The order of the levels of a power plus a logarithm

In the continuum in three dimensions, H = −∇² + V(r) (ħ = 1, mass ½), with V(r) = r² − 0.2 ln r. A level's label starts with its number of radial nodes plus one. In what order do the lowest levels come, and how short a proof does each step have?

Bounds are rounded outwards (lower ones down, upper ones up), and each staircase's heights away from the curve that it bounds, sometimes with an extra margin. Gaps between levels come from the printed numbers.

At a fixed energy ε, the reduced radial function obeys w″ = Qw, with Q = ℓ(ℓ + 1)/r² + (V − ε). By Sturm's theorem its zeros count the sector's levels below ε, and raising Q can only remove zeros. So a staircase above Q can prove that one level is below ε, and a staircase below Q that the next is above. The table lists consecutive levels from a validated integration, with the running number of states, not counting spin. It then gives the uncertified kinetic energy, the gap to the next level, between the middles of their intervals and relative to the lower one's kinetic energy, a separating ε, and the fewest steps found for the two staircases, with at most 60 each and round radii.

level | E between | states | ⟨T⟩ | gap | ε | steps
1s | 2.994 and 2.995 | 1 | 1.45 | 133% | – | none found
1p | 4.928 and 4.929 | 4 | 2.45 | 80% | 5.9 | 8 + 3
1d | 6.8889 and 6.8890 | 9 | 3.45 | 1.2% | – | none found
2s | 6.9290 and 6.9291 | 10 | 3.45 | 56% | – | none found
1f | 8.8605 and 8.8606 | 17 | 4.45 | 0.64% | – | none found
2p | 8.8890 and 8.8891 | 20 | 4.45 | 44% | 9.9 | 12 + 3
1g | 10.8384 and 10.8385 | 29 | 5.45 | 0.41% | – | none found
2d | 10.8606 and 10.8607 | 34 | 5.45 | 0.53% | – | none found
3s | 10.8893 and 10.8894 | 35 | 5.45 | – | – | –

On a step of height ±k², let a be k times its length. Then y = w′/w becomes k(y + k tanh a)/(k + y tanh a) for +k², and k(y − k tan a)/(k + y tan a) for −k². w starts at zero, and the last step adds a zero if it's entered with y < −k. A wall is an infinitely high step, which starts w at zero or ends the count. Each row gives the radius where a step ends, its height (proved in interval arithmetic), a, the new y and the zeros so far. The proof itself uses unrounded a and y.

For 1p < 5.9, Q = 2/r² − 5.9 + r² − 0.2 ln r, and a staircase above Q must give at least one zero:
r | height | a | y | zeros
0.33 | wall | – | ∞ | 0
0.61 | 12.8 | 1.002 | 4.693 | 0
0.89 | −0.05 | 0.06261 | 2.021 | 0
1.65 | −2.54 | 1.211 | −0.5075 | 0
2 | −1.53 | 0.4329 | −1.332 | 0
2.45 | 0.26 | 0.2295 | −2.960 | 0
3.5 | 6.27 | 2.629 | 2.837 | 1
∞ | wall | – | – | 1

For 1d > 5.9, Q = 6/r² − 5.9 + r² − 0.2 ln r, and a staircase below Q must give no zeros:
r | height | a | y | zeros
0.89 | 2.49 | 1.404 | 1.780 | 0
2.45 | −1.1 | 1.636 | −0.7140 | 0
∞ | 0.92 | – | k ≈ 0.9592 | 0

For 2p < 9.9, Q = 2/r² − 9.9 + r² − 0.2 ln r, and a staircase above Q must give at least two zeros:
r | height | a | y | zeros
0.255 | wall | – | ∞ | 0
0.47 | 21.2 | 0.9899 | 6.080 | 0
0.68 | −0.47 | 0.1440 | 2.616 | 0
0.92 | −5.03 | 0.5383 | 0.7529 | 0
1.55 | −6.67 | 1.627 | −11.16 | 0
2.25 | −4.6 | 1.501 | 0.5690 | 1
2.5 | −3.51 | 0.4684 | −0.3284 | 1
2.7 | −2.53 | 0.3181 | −0.9143 | 1
2.95 | −1.18 | 0.2716 | −1.589 | 1
3.3 | 0.94 | 0.3393 | −2.741 | 1
4 | 5.95 | 1.707 | 8.749 | 2
∞ | wall | – | – | 2

For 1g > 9.9, Q = 20/r² − 9.9 + r² − 0.2 ln r, and a staircase below Q must give no zeros:
r | height | a | y | zeros
1.35 | 2.83 | 2.271 | 1.718 | 0
3 | −1.11 | 1.738 | −0.9195 | 0
∞ | 1.1 | – | k ≈ 1.049 | 0